Ground-space overlaps and the gap of a qubit chain with a matrix-product ground state

On an infinite chain with the states |0⟩, |1⟩, Ω has amplitudes ⋯A(s₁)A(s₂)⋯, where
A(0) = [[2,−1], [−1,−1]]
A(1) = [[1,2], [2,1]]
In H = Σhᵢ, each h projects 3 adjacent sites on the kernel of their density matrix in Ω. Bound the bulk gap Δ.

All bounds are rounded outwards (lower ones down, upper ones up). Percentages come from the printed bounds.

The entries of A(s₁)A(s₂)A(s₃) give the 3-site states that occur in Ω:
(1,1): 11|000⟩ + 3|001⟩ − 3|010⟩ + 6|011⟩ + 3|100⟩ − 6|101⟩ + 6|110⟩ + 13|111⟩
(1,2): −4|000⟩ + 9|001⟩ − 3|010⟩ + 3|011⟩ + 3|100⟩ − 3|101⟩ − 9|110⟩ + 14|111⟩
(2,1): −4|000⟩ + 3|001⟩ − 3|010⟩ − 9|011⟩ + 9|100⟩ − 3|101⟩ + 3|110⟩ + 14|111⟩
(2,2): −|000⟩ + 6|010⟩ − 9|011⟩ + 3|101⟩ − 9|110⟩ + 13|111⟩
They span 4 of 8 dimensions. Products of length 2 span all 2×2 matrices and 3 sites have exactly 4 zero-energy states. So on any longer stretch those differ only by their end indices, and Ω is the infinite chain's only one.

Lower bounds. Let εₘ be the least nonzero level of m consecutive terms with open ends. Terms more than 2 apart commute, so their products are ≥ 0, and ‖h‖ ≤ 1. Squaring the block and adding its translates, as Knabe did, then gives Δ ≥ (mεₘ − 2²)/(m − 2), which no length below makes positive. A semidefinite program also finds a γ for which H² − γH splits into positive m-term pieces and positive distant products, so Δ ≥ γ.
m | largest matrix | εₘ ≥ | unknowns in the program | γ | seconds
3 | 32 | 0.5469 | 78 | 0.202 | 0.03
4 | 64 | 0.4627 | 406 | 0.211 | 0.1
5 | 128 | 0.3976 | 1830 | 0.2197 | 2
6 | 256 | 0.3581 | – | not run | 0.03
7 | 512 | 0.3293 | – | not run | 0.2
8 | 1024 | 0.3091 | – | not run | 1

The transfer map E(X) = ΣA(s)XA(s)ᵀ is [[5,0,0,5], [0,−1,5,3], [0,5,−1,3], [5,3,3,2]] on X₁₁,X₁₂,X₂₁,X₂₂. From (x + 6)(x − 10)(x² − x − 15) = 0 its top eigenvalue is λ = 10, with left eigenvector L = [[2,1], [1,2]] and right R = [[2,1], [1,2]]. The next in modulus is −6, so the correlation length is 1.96.

Inner products of n-site ground states are entries of Eⁿ:
E²: [[50,15,15,35], [15,35,−1,18], [15,−1,35,18], [35,18,18,47]]
E³: [[425,165,165,410], [165,14,230,213], [165,230,14,213], [410,213,213,377]]
E⁴: [[4175,1890,1890,3935], [1890,1775,479,1983], [1890,479,1775,1983], [3935,1983,1983,4082]]
E⁵: [[40550,19365,19365,40085], [19365,6569,14345,20178], [19365,14345,6569,20178], [40085,20178,20178,39737]]
They fix δ = ‖G_XY G_YZ − G_XYZ‖, where G projects on the zero-energy states of adjacent stretches X, Y, Z. Following Fannes, Nachtergaele and Werner, cover the chain by blocks XY of m terms, s = |X| = |Z| sites apart. Each is at least εₘ(1 − G), and those projectors add up to an operator with gap at least 1 − 2δ. Averaging over the s placements gives Δ ≥ (s/m)εₘ(1 − 2δ):
3+2+3 sites: δ ≤ 0.46, Δ ≥ (3/3)·0.5469·0.08 ≥ 0.0437
3+3+3 sites: δ ≤ 0.363, Δ ≥ (3/4)·0.4627·0.274 ≥ 0.0950
4+3+4 sites: δ ≤ 0.359, Δ ≥ (4/5)·0.3976·0.282 ≥ 0.0896
4+4+4 sites: δ ≤ 0.195, Δ ≥ (4/6)·0.3581·0.61 ≥ 0.145
5+4+5 sites: δ ≤ 0.196, Δ ≥ (5/7)·0.3293·0.608 ≥ 0.143
5+5+5 sites: δ ≤ 0.131, Δ ≥ (5/8)·0.3091·0.738 ≥ 0.142
Nachtergaele's martingale method instead sorts an excitation by the leftmost site Z at which it leaves the ground space. If YZ has n sites and m terms, X is infinite and δ√n < 1, then Δ ≥ εₘ(1 − δ√n)²/m:
∞+4+1 sites: δ ≤ 0.155, δ√5 ≤ 0.347, Δ ≥ 0.5469·0.653²/3 ≥ 0.0777
∞+5+1 sites: δ ≤ 0.117, δ√6 ≤ 0.287, Δ ≥ 0.4627·0.713²/4 ≥ 0.0588
∞+6+1 sites: δ ≤ 0.0587, δ√7 ≤ 0.156, Δ ≥ 0.3976·0.844²/5 ≥ 0.0566
∞+7+1 sites: δ ≤ 0.04, δ√8 ≤ 0.114, Δ ≥ 0.3581·0.886²/6 ≥ 0.0468
∞+8+1 sites: δ ≤ 0.0218, δ√9 ≤ 0.066, Δ ≥ 0.3293·0.934²/7 ≥ 0.0410
∞+9+1 sites: δ ≤ 0.014, δ√10 ≤ 0.045, Δ ≥ 0.3091·0.955²/8 ≥ 0.0352

One site has density matrix [[18,−15], [−15,82]]/100. A single mode Σₓe^(ikx)(Oₓ − ⟨O⟩)Ω is orthogonal to Ω, so Δ is at most its energy f/S, where f and S are the Fourier sums over all x of ⟨O₀†HOₓ⟩ and of the connected Cₓ = ⟨O₀†Oₓ⟩. Cₓ and S come from unrounded values. Leaving out each O that repeats a bound:
O | ⟨O⟩ | C₀, C₁, C₂ | f | k | S | Δ ≤
|0⟩⟨0| | 9/50 | 369/2500, 36/625, 9/625 | 0.252 + 0.124 cos k − 0.0121 cos 2k | 0 | 0.324 | 1.13
|0⟩⟨1| | −3/20 | 319/400, −81/2000, 0.0567 | 1.0125 + 0.57681 cos k − 0.11645 cos 2k | π | 556/475 | 0.273
|1⟩⟨0| | −3/20 | 63/400, −81/2000, 0.0567 | 0.213 + 0.0269 cos k + 0.0361 cos 2k | π | 252/475 | 0.419
Optimizing a plane wave of one tensor that replaces the A's on 1, 2, 3, 4, 5, 6 sites (4, 8, 16, 32, 64, 128 parameters, 0.1 s) gives Δ ≤ 0.2233, 0.2233, 0.2227, 0.2227, 0.2227, 0.2227 at k = π.

So 0.2197 ≤ Δ ≤ 0.2227, a width of 1.3% of the upper bound. Overlapping blocks reach 65% of the upper bound, and the martingale method 35%.